7 repelling beads joined by 7 springs

Classical beads a to g move in a plane. Each of the springs ab, ag, bc, cd, de, df, fg has the energy r²/2, and each of the 21 pairs of beads adds −ln r, r being their distance. Springs can cross. Enclose the lowest energy E₀.

Bounds are rounded outwards (lower ones down, upper ones up), the best c down, and energies in other dimensions up. Gaps come from the printed bounds.

For any w > 0, −ln r ≥ m(w) − wr²/2 with m = (1 + ln w)/2, and equality at w = 1/r². Giving each pair a weight w leaves Σ m(w) plus a quadratic form in the positions, with the matrix Ω = L − L(w), where L is the springs' graph Laplacian and L(w) that of the weights. So Ω ⪰ 0 proves E₀ ≥ Σ m(w).

Equal weights. The degrees are 2, 2, 2, 3, 1, 2, 2, and det(λ − L) = λ(λ − 1)(λ − 3)(λ² − 4λ + 2)(λ² − 6λ + 7). Its lowest nonzero root, 0.5858, must cover the eigenvalue 7w of L(w), so w = 0.08368 (rounded down) and E₀ ≥ −15.55.

Paths. There are 7, 8, 5, 1 pairs at graph distances D = 1, 2, 3, 4. Try w = c/D². By Cauchy–Schwarz a pair's r² is at most D times the sum of r² along a shortest path, so it loads each spring there by c/D, shared equally among such paths. The loads, divided by c, are
cd df: 1 + 3/2 + (5/2)/3 + (1/2)/4 = 3.4583
bc fg: 1 + 2/2 + (5/2)/3 + (1/2)/4 = 2.9583
de: 1 + 2/2 + 2/3 + 1/4 = 2.9167
ab ag: 1 + 2/2 + (3/2)/3 + (1/2)/4 = 2.625
Loads up to 1 keep Ω ⪰ 0, so c ≈ 0.2892. The unrounded c gives m ≈ −0.1204, −0.8135, −1.2190, −1.5067 and E₀ ≥ −14.96. Testing Ω directly allows c = 0.3806, for −12.07.

Free weights. E is convex in the Gram matrix of the beads, so its minimum in 6 dimensions is easy to find, and its unrounded distances give the best w, here rounded down.
pairs | D | r | w | m
ab ag | 1 | 1.585 | 0.398 | 0.0393
bc fg | 1 | 1.739 | 0.33 | −0.0543
cd df | 1 | 1.873 | 0.285 | −0.1276
de | 1 | 1.706 | 0.343 | −0.0350
ac af | 2 | 2.915 | 0.117 | −0.5728
bd dg | 2 | 3.355 | 0.0888 | −0.7107
bg | 2 | 2.654 | 0.141 | −0.4795
ce ef | 2 | 3.316 | 0.0909 | −0.6990
cf | 2 | 2.612 | 0.146 | −0.4621
ad | 3 | 3.949 | 0.0641 | −0.8737
be eg | 3 | 4.968 | 0.0405 | −1.1032
bf cg | 3 | 3.156 | 0.1 | −0.6513
ae | 4 | 5.654 | 0.0312 | −1.2337
Ω has the diagonal 0.875, 0.902, 0.931, 1.845, 0.363, 0.931, 0.902, and exact elimination finds only the positive pivots 0.875, 0.487, 0.202, 0.240, 0.01, 0.008. So E₀ ≥ −10.844. Weights of 14 digits (<0.01 s) give −10.821652, and with the best of 150 descents in 2D,
−10.821652 ≤ E₀ ≤ −10.821651.

Relative to the spring energy, which the virial theorem fixes at 10.5, the gap is 45% with equal weights, 39% with paths, 12% with the best c and under 0.0001% with free weights. The relaxed optimum spans 2 dimensions (numerically), with Σx² = 23.5, 6.93 along its principal axes. In 1D the best found is −8.119.